Handy–Bessis bounds for the asymmetric double well x⁶ − 2x⁴ + x³

A particle on the whole line has H = ½p² + V, with V = x⁶ − 2x⁴ + x³ and ħ = m = 1. V has a local minimum of −3.08 at x ≈ −1.31; a local minimum of −0.0537 at x ≈ 0.872; a local maximum of 0.0175 at x ≈ 0.438. Bound the lowest level, E₀.

Bounds, including derived ones, are rounded outwards (lower ones down, upper ones up). Widths come from the printed numbers.

The lowest state has no node, so μₜ = ∫xᵗψ dx are the moments of a positive measure. For a test function h, (H − E)h = R with
  R = −0.5h″ + (x⁶ − 2x⁴ + x³ − E)h.
At E = E₀, ∫Rψ dx = 0. Taking h = xᵗ gives
  μₜ₊₆ − 2μₜ₊₄ + μₜ₊₃ − Eμₜ − 0.5t(t − 1)μₜ₋₂ = 0
With μ₀ = 1, in terms of E, μ₁, μ₂, μ₃, μ₄ and μ₅,
  μ₆ = E − μ₃ + 2μ₄
  μ₇ = Eμ₁ − μ₄ + 2μ₅
  μ₈ = 1 + 2E + Eμ₂ − 2μ₃ + 4μ₄ − μ₅
  μ₉ = −E + 3μ₁ + 2Eμ₁ + μ₃ + Eμ₃ − 4μ₄ + 4μ₅

Their Hankel matrix must be positive. For instance,
  μ₄μ₆ − μ₅² = Eμ₄ − μ₃μ₄ + 2μ₄² − μ₅² ≥ 0
  μ₆μ₈ − μ₇² = E + 2E² + E²μ₂ − μ₃ − 4Eμ₃ + 2μ₄ + 8Eμ₄ − Eμ₅ − E²μ₁² + 2Eμ₁μ₄ − 4Eμ₁μ₅ − Eμ₂μ₃ + 2Eμ₂μ₄ + 2μ₃² − 8μ₃μ₄ + μ₃μ₅ + 7μ₄² + 2μ₄μ₅ − 4μ₅² ≥ 0
Where that fails, some h has R > 0, which the integral above forbids at E₀. At E = −1.5,
  h = x⁸ + 30x⁶ + 60x⁵ − 100x⁴ + 400x² + 230x + 296
  h″ = 56x⁶ + 900x⁴ + 1200x³ − 1200x² + 800
  R = x¹⁴ + 28x¹² + 61x¹¹ − 160x¹⁰ − 90x⁹ + 661.5x⁸ + 130x⁷ − 487x⁶ + 30x⁵ − 962x⁴ − 304x³ + 1200x² + 345x + 44
R is positive, with minimum 5.7 at x ≈ −1.27. As h > 0 too, the local energy E + R/h exceeds E, and E₀ > −1.5 (Barta).
At E = 1,
  h = x⁶ − 20x⁴ + 130x² − 200
  h″ = 30x⁴ − 240x² + 260
  R = x¹² − 22x¹⁰ + x⁹ + 170x⁸ − 20x⁷ − 461x⁶ + 130x⁵ + 405x⁴ − 200x³ − 10x² + 70
R is positive, with minimum 18 at x ≈ 1.34. Here h changes sign at x ≈ ±1.48. Kept only where h < 0, so that hR < 0, the test function is a trial state of energy below E, so E₀ < 1.
The table has the best bounds found as more moments are used, each with an exactly checked h. Diagonalization guides the search for E. The interval's width is relative to the first excitation energy, E₁ − E₀ ≈ 1.54.

moments up to | matrix size | E₀ | width | seconds
x⁶ | 4 | ≥ −3.10 | — | 0.03
x⁸ | 5 | ≥ −3.10 | — | 0.03
x¹⁰ | 6 | ≥ −2.25 | — | 0.04
x¹² | 7 | [−1.38, 0.52] | 1.2 | 0.05
x¹⁴ | 8 | [−1.23, 0.22] | 0.94 | 0.05
x¹⁶ | 9 | [−1.10, −0.35] | 0.49 | 0.06
x²⁰ | 11 | [−0.70, −0.49] | 0.14 | 0.09
x²⁴ | 13 | [−0.645, −0.600] | 0.029 | 0.1
x²⁸ | 15 | [−0.630, −0.6207] | 0.0060 | 0.2
x³² | 17 | [−0.62413, −0.6224] | 0.0011 | 0.2
x⁴⁰ | 21 | [−0.623690, −0.623634] | 3.6×10⁻⁵ | 0.4

Any positive factor may multiply both the measure and the test function, which changes the recursion. With moments up to x²⁴, and factors scaled to the diagonalized state's size:

factor | E₀ | width
exp(−0.1x²) | [−0.647, −0.607] | 0.026
exp(−0.2x²) | [−0.648, −0.612] | 0.023
exp(−0.6x²) | [−0.637, −0.612] | 0.016
exp(−0.03x⁴) | [−0.639, −0.614] | 0.016
exp(−0.08x⁴) | [−0.630, −0.6218] | 0.0053
exp(−0.2x⁴) | [−0.623699, −0.62347] | 1.5×10⁻⁴

With the factor exp(−0.2x⁴),
  R = −0.5h″ + 0.8x³h′ + (0.68x⁶ − 2x⁴ + x³ + 1.2x² − E)h
  0.68μₜ₊₆ − 2μₜ₊₄ + μₜ₊₃ + 0.4(2t + 3)μₜ₊₂ − Eμₜ − 0.5t(t − 1)μₜ₋₂ = 0
At E = −1.1,
  h = x⁶ + 50x⁴ − 200x³ + 500x² − 400x + 500
  h′ = 6x⁵ + 200x³ − 600x² + 1000x − 400
  h″ = 30x⁴ + 600x² − 1200x + 1000
  R = 0.68x¹² + 32x¹⁰ − 135x⁹ + 246x⁸ + 178x⁷ − 638.9x⁶ + 580x⁵ + 40x⁴ − 520x³ + 850x² + 160x + 50
R is positive, with minimum 14 at x ≈ −1.24. Also h > 0, so E₀ > −1.1.
At E = −0.5,
  h = x⁶ − 2.3x⁴ + 1.6x³ − 2x² + 7x − 3.7
  h′ = 6x⁵ − 9.2x³ + 4.8x² − 4x + 7
  h″ = 30x⁴ − 27.6x² + 9.6x − 4
  R = 0.68x¹² − 3.564x¹⁰ + 2.088x⁹ + 9.24x⁸ − 0.74x⁷ − 6.536x⁶ − 10.24x⁵ − 7.35x⁴ + 11.1x³ + 8.36x² − 1.3x + 0.15
R is positive, with minimum 0.072 at x ≈ −0.996. Here h changes sign at x ≈ −2.11 and 0.626, so E₀ < −0.5.

moments up to | E₀ with this factor | width | seconds
x⁶ | ≥ −3.08 | — | 0.03
x⁸ | [−1.19, 0.67] | 1.2 | 0.04
x¹⁰ | [−1.06, 0.14] | 0.78 | 0.05
x¹² | [−0.96, −0.51] | 0.29 | 0.06
x¹⁴ | [−0.71, −0.54] | 0.11 | 0.04
x¹⁶ | [−0.632, −0.588] | 0.029 | 0.05
x²⁰ | [−0.6275, −0.6229] | 0.0030 | 0.07
x²⁴ | [−0.623699, −0.62347] | 1.5×10⁻⁴ | 0.1
x²⁸ | [−0.623682, −0.623652] | 1.9×10⁻⁵ | 0.2
x³² | [−0.62365893, −0.62365815] | 5.1×10⁻⁷ | 0.2
x⁴⁰ | [−0.62365857, −0.62365855] | 1.3×10⁻⁸ | 0.4

Let E* be the lowest level for V = x⁶ − 2x⁴ + 0.5x³. With test functions exp(−0.2x⁴) h,
  R = −0.5h″ + 0.8x³h′ + (0.68x⁶ − 2x⁴ + 0.5x³ + 1.2x² − E)h
  0.68μₜ₊₆ − 2μₜ₊₄ + 0.5μₜ₊₃ + 0.4(2t + 3)μₜ₊₂ − Eμₜ − 0.5t(t − 1)μₜ₋₂ = 0
  μ₆ = (50E − 60μ₂ − 25μ₃ + 100μ₄)/34
  μ₇ = (50Eμ₁ − 100μ₃ − 25μ₄ + 100μ₅)/34
  μ₈ = (850 + 2500E − 3000μ₂ + 850Eμ₂ − 1250μ₃ + 2620μ₄ − 425μ₅)/578
At E = −0.6,
  h = x² − x + 2
  h′ = 2x − 1
  h″ = 2
  R = 0.68x⁸ − 0.68x⁷ − 0.64x⁶ + 2.5x⁵ − 1.7x⁴ − x³ + 3x² − 0.6x + 0.2
R is positive, with minimum 0.17 at x ≈ 0.107. Also h > 0, so E* > −0.6.
At E = 0,
  h = x⁶ − x⁵ − 2x⁴ + 2.6x³ − 3x² + 13x − 18
  h′ = 6x⁵ − 5x⁴ − 8x³ + 7.8x² − 6x + 13
  h″ = 30x⁴ − 20x³ − 24x² + 15.6x − 6
  R = 0.68x¹² − 0.68x¹¹ − 3.36x¹⁰ + 4.268x⁹ + 7.46x⁸ − 2.56x⁷ − 13.74x⁶ − 18.14x⁵ + 19.1x⁴ + 27x³ − 9.6x² − 7.8x + 3
R is positive, with minimum 0.31 at x ≈ 0.415. Here h changes sign at x ≈ −2.07 and 1.65, so E* < 0.
Moments up to x⁴⁰ put E* in [−0.12220830, −0.12220826], and E* − E₀ in [0.50145025, 0.50145031].